Moment hierarchy for the spin-1/2 XY model in a field on the stacked trellis lattice, J = (1, 1, 1, 1), h = 3.5

Spins 1/2 with Pauli matrices X, Y, Z sit on the infinite stacked trellis lattice (identical layers directly above each other). Its 3D cell has two sites (A1, A2), and A1(1,0,0) is A1 shifted by (1,0,0) cells. Each cell's seven bonds form four symmetry classes:
class 1, J₁ = 1: A1–A1(1,0,0), A2–A2(1,0,0) (in a layer, making chains)
class 2, J₂ = 1: A1–A2, A1–A2(1,0,0) (in a layer, making chains)
class 3, J₃ = 1: A1–A2(0,1,0) (in a layer, making dimers)
class 4, J₄ = 1: A1–A1(0,0,1), A2–A2(0,0,1) (between layers, making chains)
H = Σ J (XᵢXⱼ + YᵢYⱼ) − h Σ Zᵢ counts each bond once, with h = 3.5. Bound the ground-state energy per site, e.

Bounds and proved ranges are rounded outwards (lower ends down, upper ends up), and a tiny safety margin can shift even round values. Gaps and percentages come from the printed numbers.

Let t₁, t₂, t₃, t₄ be the means of ⟨XX + YY⟩ over each class and m that of ⟨Z⟩ over the sites. Then e = t₁ + t₂ + 0.5 t₃ + t₄ − 3.5 m. Averaged over spin rotations about z, a bond has ⟨XX⟩ = ⟨YY⟩ = t/2. Squares give a first bound. Products are symmetrized, so that anticommuting strings cancel, and a string outside H is bounded by ±1.
Call A1 site 0 and A1(1,0,0), A1(−1,0,0), A2, A2(1,0,0), A2(0,1,0), A1(0,0,1), A1(0,0,−1) sites 1 to 7, with T₁ = X₀X₁+X₀X₂+Y₀Y₁+Y₀Y₂, T₂ = X₀X₃+X₀X₄+Y₀Y₃+Y₀Y₄, T₃ = X₀X₅+Y₀Y₅, T₄ = X₀X₆+X₀X₇+Y₀Y₆+Y₀Y₇ and T₅ = Z₀. For V = −1.64 − 0.13 T₁ − 0.13 T₂ − 0.14 T₃ − 0.14 T₄ + T₅,
  0 ≤ V² = 2.6896 + 0.4264 T₁ + 0.4264 T₂ + 0.4592 T₃ + 0.4592 T₄ − 3.28 T₅ + 0.0169 T₁² + 0.0338 T₁T₂ + 0.0364 T₁T₃ + 0.0364 T₁T₄ − 0.26 T₁T₅ + 0.0169 T₂² + 0.0364 T₂T₃ + 0.0364 T₂T₄ − 0.26 T₂T₅ + 0.0196 T₃² + 0.0392 T₃T₄ − 0.28 T₃T₅ + 0.0196 T₄² − 0.28 T₄T₅ + T₅².
On average T₁ = 2t₁, T₂ = 2t₂, T₃ = t₃, T₄ = 2t₄, T₅ = m, T₁² ≤ 12, T₁T₂ ≤ 4 + 2t₂, T₁T₃ ≤ 4, T₁T₄ ≤ 8, T₁T₅ = 0, T₂² ≤ 8 + 2t₁, T₂T₃ ≤ 4, T₂T₄ ≤ 8, T₂T₅ = 0, T₃² ≤ 4, T₃T₄ ≤ 4, T₃T₅ = 0, T₄² ≤ 12, T₄T₅ = 0 and T₅² = 1, so 0.8866 t₁ + 0.9204 t₂ + 0.4592 t₃ + 0.9184 t₄ − 3.28 m ≥ −5.5068.
Multiplying by 1.067 gives e ≥ −5.87576 + R, with the remainder R = 0.054 t₁ + 0.01794 t₂ + 0.01004 t₃ + 0.02007 t₄ − 0.00024 m (rounded away from zero). Since t₁ ≥ −2, t₂ ≥ −2, t₃ ≥ −2, t₄ ≥ −2 and m ≤ 1, R ≥ −0.20434. So e ≥ −6.0801.

Any state bounds e from above. These repeat a unit along the given cell vectors, perhaps with commuting or disjoint gates on top, so that interval arithmetic can evaluate them on the infinite lattice.
optimized unit | repeated by | e ≤
22 unentangled spins | (2,−1,−1) (1,1,−1) (1,0,3) | −3.7403
four spins with 14 commuting gates exp(−iθSᶻSᶻ), one a bond, in local axes | (1,0,1) (1,0,−1) (0,1,0) | −3.7740
one 16-site cluster | (3,−1,0) (1,1,0) (0,0,2) | −3.7566
one 16-site cluster joined by four 4-site gates | (3,−1,0) (1,1,0) (0,0,2) | −3.7760

The matrix ⟨P†Q⟩ over any list of operators is positive semidefinite in every state. A ground state averaged over symmetries keeps its energy, so entries can be equated under translations and 8 point operations, and many vanish or coincide by spin symmetries and time reversal. Optimizing over the remaining entries, or moments, is a semidefinite program, whose dual certificate is verified in interval arithmetic. The list is centred on A1, with 1 included, and reach is the sum of an operator's sites' distances from the centre, in bonds. For example, with A1, A1(1,0,0), A2, A2(0,1,0) as sites 0 to 3, the matrix's real part includes
P \ Q | X₀ | X₁ | X₂ | iZ₀Y₂ | iZ₀Y₃
X₀ | 1 | (1/2)t₁ | (1/2)t₂ | (1/2)t₂ | (1/2)t₃
X₁ | (1/2)t₁ | 1 | ⟨X₁X₂⟩ | 0 | 0
X₂ | (1/2)t₂ | ⟨X₁X₂⟩ | 1 | −⟨Z₀Z₂⟩ | 0
iZ₀Y₂ | (1/2)t₂ | 0 | −⟨Z₀Z₂⟩ | 1 | ⟨Y₂Y₃⟩
iZ₀Y₃ | (1/2)t₃ | 0 | 0 | ⟨Y₂Y₃⟩ | 1

rung | operators added (how many) | moments | e ≥ | relative gap to −3.7760 | uncertified t₁, t₂, t₃, t₄, m | seconds
1 | X, Y, Z to reach 1 (24); H's own bond strings to reach 1 (14) | 41 | −4.4022 | 17% | −0.97, −0.34, −1.12, −1.12, 0.41 | <0.1
2 | X, Y, Z to reach 3 (231); H's own bond strings to reach 3 (92) | 768 | −4.3920 | 16% | −0.96, −0.34, −1.13, −1.13, 0.40 | 1
3 | other Pauli strings on bonds to reach 2 (70) | 1260 | −3.9665 | 5.0% | −0.66, −0.19, −0.77, −0.76, 0.56 | 3
4 | H's own bond strings to reach 4 (116); other Pauli strings on bonds to reach 4 (406) | 3068 | −3.9432 | 4.4% | −0.65, −0.18, −0.76, −0.75, 0.57 | 18

Starting from rung 3's −3.9665, each group of operators is either dropped or extended by one shell, and the extensions' gains were used to choose rung 4:
operators | e ≥ if dropped | next reach (how many) | moments | e ≥ if extended
X, Y, Z | −4.0747 | 4 (477) | 2017 | −3.9615
H's own bond strings | −4.0287 | 4 (116) | 1401 | −3.9639
other Pauli strings on bonds | −4.3920 | 3 (322) | 2508 | −3.9439
Dropping other Pauli strings on bonds costs most, 0.4255 or 223% of that rung's gap. Of the extensions that were run, that of other Pauli strings on bonds gains most, 0.0226 or 12% of that rung's gap.

Rung 4 raises the −6.0801 worked out above to −3.9432, with a separate certificate that isn't printed. So −3.9432 ≤ e ≤ −3.7760, which is 0.0357 to 0.2029 below the unentangled state's −3.7403. Diagonalizing 16 sites with periods (2,0,−2) (1,1,1) (1,−1,1) gives an uncertified −3.8507. Minimizing and maximizing a mean under rung 3 and e ≤ −3.7760 bounds it too.
symmetry-averaged mean | rung 4, uncertified | best trial state | proved range
t₁ | −0.648 | −0.586 | −1.016 to −0.119
t₂ | −0.185 | −0.025 | −0.502 to 0.075
t₃ | −0.756 | −0.600 | not run
t₄ | −0.747 | −0.603 | not run
m | 0.567 | 0.646 | 0.318 to 0.835
XX on A1–A2(1,1,0) (2 steps) | 0.311 | not run | 0.006 to 0.518
XX on A1–A2(0,0,1) (2 steps) | 0.090 | not run | −0.070 to 0.263
XX on A1–A2(1,1,1) (3 steps) | −0.311 | not run | −0.518 to 0.005
XX on A1–A2(−1,0,1) (3 steps) | −0.249 | not run | not run
XX on A1–A2(2,1,1) (4 steps) | 0.194 | not run | not run

At other values of h, rung 3 and a state with commuting gates, its repeating unit and angles chosen afresh for each row, give these bounds, beside some of the rung's uncertified means:
h | e ≥ | e ≤ | relative gap | m | XX on A1–A2(1,1,0)
0.5 | −2.9839 | −2.7066 | 10% | 0.08 | 0.45
1.5 | −3.1528 | −2.8786 | 9.5% | 0.25 | 0.43
2.5 | −3.4834 | −3.2297 | 7.9% | 0.41 | 0.39
4.5 | −4.6281 | −4.5320 | 2.1% | 0.76 | 0.20
5.5 | −5.5001 | −5.4999 | 0.0036% | 1.00 | 0.00
7.5 | −7.5001 | −7.4999 | 0.0027% | 1.00 | 0.00